A one-dimensional cluster A₂B with contact forces

The real line holds two bosons A of mass 1 and one particle B of mass 9. H = Σpᵢ²/2mᵢ + Σgᵢⱼδ(xᵢ − xⱼ) over three pairs (ħ = 1), where g(AA) = 1 and g(AB) = −2. Is A₂B stable, and where is the bottom E of its spectrum?

Decimal bounds, including those on the margin of stability, are rounded outwards (lower ones down, upper ones up). Percentages come from the printed bounds.

A pair of reduced mass μ has the cusp exp(−κ|x|), with κ = −μg: κ(AA) = −1 × 1/2 = −1/2 and κ(AB) = 2 × 9/10 = 9/5. So AB is bound at −½ × 9/5 × 2 = −9/5.

Hall–Post: the internal kinetic energy is the sum of the pairs' relative ones with weights (mᵢ + mⱼ)/11, and each weight divides that pair's energy. Dropping the AA repulsion leaves E ≥ −2 × (9/5)/(10/11) = −99/25 = −3.9600.

Barta: E is at least the least Hψ/ψ of any positive ψ. The product ψ of the three cusps cancels every δ, and decays in each gap at the rate a = Σκ of the pairs spanning it. With vᵢ = −∂ᵢ ln ψ/mᵢ, the two orderings up to reflection have
ordering | a | v | Hψ/ψ = −Σ½mv² | probability
AAB | 13/10, 18/5 | −13/10, −23/10, 2/5 | −169/200 − 529/200 − 18/25 = −421/100 | 13/31
ABA | 13/10, 13/10 | −13/10, 0, 13/10 | −169/200 − 169/200 = −169/100 | 18/31
The least value, in AAB, proves E ≥ −421/100 = −4.2100. The probabilities go as 1/Πa, halved for ABA with no separate mirror image, and averaging gives E ≤ −1703/620 ≤ −2.7467.

The v need not be a gradient. Squaring ∂ᵢ + mᵢvᵢ proves E ≥ −max Σ½mv² whenever the separation speeds of two neighbours, before and after their exchange, add up to at least −2g: −2 for AA and 4 for AB. The optimum rounds to this, with v reversed and negated in mirror images.
ordering | v | Σ½mv²
AAB | −0.97, −1.97, 0.33 | 2.90095
ABA | −1.7, 0, 1.7 | 2.89
In AAB, for instance, AA has 2 × (−1) = −2 and AB has 2.3 + 1.7 = 4 with ABA. Hence E ≥ −2.90095.

For an upper bound, let the rate in a gap depend freely on the two groups that it separates: a = 1.5 for A–AB and 3.4 for B–A₂.
ordering | probability, rounded to sum to 1 | v | Σ½mv² | contacts Σga
AAB | 0.4687 | −1.5, −1.9, 17/45 | 3.572 | 1.5 − 6.8 = −5.3
ABA | 0.5313 | −1.5, 0, 1.5 | 2.250 | −3 − 3 = −6
The unrounded entries give E ≤ −2.8020, and sums of 3, 8 and 24 such functions, with identical particles told apart and then symmetrized, give −2.8279, −2.8342 and −2.8355 (0.72 s).

Against E ≤ −2.8355, relative gaps are 40% for Hall–Post, 48% for Barta and 2.1% for the unrounded v, whose bound is −2.8959 (6 ms). Dropping the AA repulsion lowers that to −3.610. Uncertified, the optimum's multipliers (and the trial state) give probability 0.464 (0.511) to ABA and 0.536 (0.489) to AAB, while ⟨δ⟩ is 0.52 (0.63) for AA and 1.58 (1.57) for AB.

Thresholds are −9/5 for A + AB and 0 for B + A₂. So A₂B is stable, by at least 1.0355 and at most 1.0959, against A + AB.